An off-centre donor in a parabolic well and a parallel magnetic field

The confinement has ω_x = 0.5, and B = 0.5 lies along z. In effective atomic units and without spin, H = ½(p + A)² + 0.125(x − 1)² − 1/r, with A = (0, ½x, 0). Enclose E, the lowest level with even parity under z → −z, in the 3D continuum.

Bounds, including intermediate ones, are rounded outwards (lower ones down, upper ones up), and each ε up to which W ≥ 0 is proved is rounded down. Gaps and percentages come from the printed numbers.

Expanded, H = H₀ − 1/r with H₀ = ½p² + 0.25x² − 0.25x + ½x p_y + 0.125. Its normal modes have Ω⁴ − 0.5Ω² = 0, or Ω = 0 and 0.7071, and motion along z is free. So its spectrum in the sector starts at E₀ ≈ 0.3536.

By the diamagnetic inequality, 0.47(p + A)² − 1/r ≥ −0.5/0.94. The rest of H is at least 0.0630, so E ≥ −0.4690. Giving 0.195p² to the attraction puts its level n = 1 at −0.5/0.39. Then H₀ − 0.195p² has Ω⁴ − 0.305Ω² = 0, or Ω = 0 and 0.5523; and a classical minimum of −39/176, so it's at least 0.0545. Together, E ≥ −1.2276. From above, the trial function e^(−λr) with nℓ, m = 1s, 0 has ⟨H⟩ = 0.5λ² − λ + 0.125 + 0.25/λ², and λ = 1.3 gives E ≤ −0.1820.

To prove E ≥ ε, show that H − ε has no negative eigenvalue. For a share t of the kinetic energy, write H − ε = [t(p² + λ²)/2 − 1/r] + W. The bracket is diagonal in the Sturmians, which are Coulomb functions with the common exponent λ and ⟨1/r⟩ = 1. Its entries are tλn − 1, with n = radial nodes + ℓ + 1, so only the first few are negative. If W ≥ 0, then W ≥ WP(PWP)⁻¹PW for any projector P (Aronszajn), and with P on a few Sturmians that leaves a finite matrix. For one function φ, with w = ⟨s, Wφ⟩ on each Sturmian s, the determinant changes sign, so that one negative eigenvalue is lifted, if ⟨φ, Wφ⟩ + Σw²/(tλn − 1) < 0. Sturmians left out of a table have w = 0.

Take t = 0.4, λ = 1.5 and ε = −0.46. Then H₀ − 0.2p² has Ω⁴ − 0.3Ω² = 0, or Ω = 0 and 0.547723; and a classical minimum of −0.25, so it's at least 0.023861. That is at least ε + tλ²/2 = −0.01, so W ≥ 0. For the single Sturmian φ with nℓ, m = 1s, 0,
  Wφ = [0.9/r − 0.54 + 0.25x² − 0.25x + ½x p_y]φ.
The table has each operator's element between s and φ at λ = 1. By scaling, w is their sum with the weights −0.54/1.5 = −0.36, 0.25/1.5³ ≈ 0.074074, −0.25/1.5² ≈ −0.11111 and 0.5/1.5 ≈ 0.33333, plus 0.9 for s = φ.
s (nℓ, m) | overlap | x² | x | x p_y | w | tλn − 1 | w²/(tλn − 1)
1s, 0 | 1 | 1 | 0 | 0 | 0.6141 | −0.4 | −0.9428
2s, 0 | −√2/2 | −3√2/2 | 0 | 0 | 0.09742 | 0.2 | 0.04745
2p, 1 | 0 | 0 | −1 | 0 | 0.1111 | 0.2 | 0.06172
2p, −1 | 0 | 0 | 1 | 0 | −0.1111 | 0.2 | 0.06172
3s, 0 | 0 | √3 | 0 | 0 | 0.1283 | 0.8 | 0.02058
3p, 1 | 0 | 0 | 1/2 | 0 | −0.05556 | 0.8 | 0.0039
3p, −1 | 0 | 0 | −1/2 | 0 | 0.05556 | 0.8 | 0.0039
3d, 2 | 0 | 3/2 | 0 | 1/2 | 0.2778 | 0.8 | 0.09647
3d, 0 | 0 | −√6/2 | 0 | 0 | −0.09072 | 0.8 | 0.01029
3d, −2 | 0 | 3/2 | 0 | −1/2 | −0.05555 | 0.8 | 0.0039
4s, 0 | 0 | −1/2 | 0 | 0 | −0.03704 | 1.4 | 9.8e-4
4d, 2 | 0 | −√6/4 | 0 | 0 | −0.04536 | 1.4 | 0.0015
4d, 0 | 0 | 1/2 | 0 | 0 | 0.03704 | 1.4 | 9.8e-4
4d, −2 | 0 | −√6/4 | 0 | 0 | −0.04536 | 1.4 | 0.0015
The last column and ⟨φ, Wφ⟩ = 0.6141 add up to −0.014 < 0. That lifts the bracket's only negative entry, so E ≥ −0.46.

Now P takes all Sturmians with n ≤ N. The upper bound is Rayleigh–Ritz's in the same shells, with its own λ, and both are checked in interval arithmetic.
N | functions | λ | t | lower | upper | gap/binding | seconds, given λ
1 | 1 | 1.6 | 0.38 | −0.46 | −0.18 | 0.44 | 0.03
2 | 4 | 2 | 0.28 | −0.366 | −0.225 | 0.22 | 0.04
3 | 10 | 2 | 0.27 | −0.313 | −0.272 | 0.064 | 0.03
5 | 35 | 2 | 0.26 | −0.2916 | −0.2848 | 0.011 | 0.04
7 | 84 | 2 | 0.26 | −0.28798 | −0.28682 | 0.0018 | 0.09
10 | 220 | 2.5 | 0.18 | −0.287266 | −0.287148 | 1.8e-4 | 0.3
14 | 560 | 2.5 | 0.18 | −0.2871798 | −0.2871750 | 7.5e-6 | 3
With E₀ ≈ 0.35355339, the binding energy obeys 0.6407283 ≤ E₀ − E ≤ 0.6407332, and relative gaps use its lower end. The earlier lower bounds fall short of the best upper one by 28% (diamagnetic inequality), 147% (shared kinetic energy) and 27% (one-function projection). For a host like InP (mass 0.08, permittivity 12.5) the energy unit is 13.9 meV, so this level lies about 8.91 meV below E₀ at 4.81 T.

Perturbation theory from −1/2 adds 0.375 at first order, and −43/192 (ℓ = 0), −9/64 (ℓ = 1) and −13/48 (ℓ = 2) at second order. Its total, −0.760, is below the best lower bound by 74% of the binding energy.

Keeping only the lowest angular momenta, at N = 10 and the same λ, with t searched afresh:
max ℓ | its weight in ψ at N = 14 (uncertified) | lower | upper
0 | 0.9066 | −0.41 | −0.198
1 | 0.0544 | −0.359 | −0.235
2 | 0.0342 | −0.301 | −0.2788
3 | 0.0026 | −0.2959 | −0.2825
4 | 0.0018 | −0.2896 | −0.28619

At N = 10 and λ = 2.5, a small t leaves more Sturmians with tλn < 1, and a large t makes W ≥ 0 fail sooner:
t | 1/(tλ) | W ≥ 0 is proved up to ε = | lower
0.02 | 20.0 | 0.2848 | none found
0.04 | 10.0 | 0.2159 | −0.2967
0.1 | 4.00 | 0.0072 | −0.28746
0.18 | 2.22 | −0.2776 | −0.287266
0.33 | 1.21 | −0.8632 | −0.864

The best Ritz function's moments (uncertified), with the first trial's in brackets, are ⟨1/r⟩ ≈ 1.08 (1.30), ⟨x²⟩ ≈ 0.698 (0.592), ⟨y²⟩ ≈ 0.781 (0.592), ⟨z²⟩ ≈ 0.878 (0.592), ⟨x⟩ ≈ 0.340 (0) and ⟨L_z⟩ ≈ −0.0197 (0).

The sector's lowest level of H + gx is concave in g, and its slope is the mean ⟨x⟩. So the chords between lower bounds at ±g and E ≤ −0.2871750 enclose that mean.
g | lower at g | lower at −g | mean ≥ | ≤
0.07 | −0.2672248 | −0.3152859 | 0.28 | 0.41
0.007 | −0.2848406 | −0.2895999 | 0.333 | 0.347
0.0008 | −0.2869084 | −0.2874523 | 0.333 | 0.347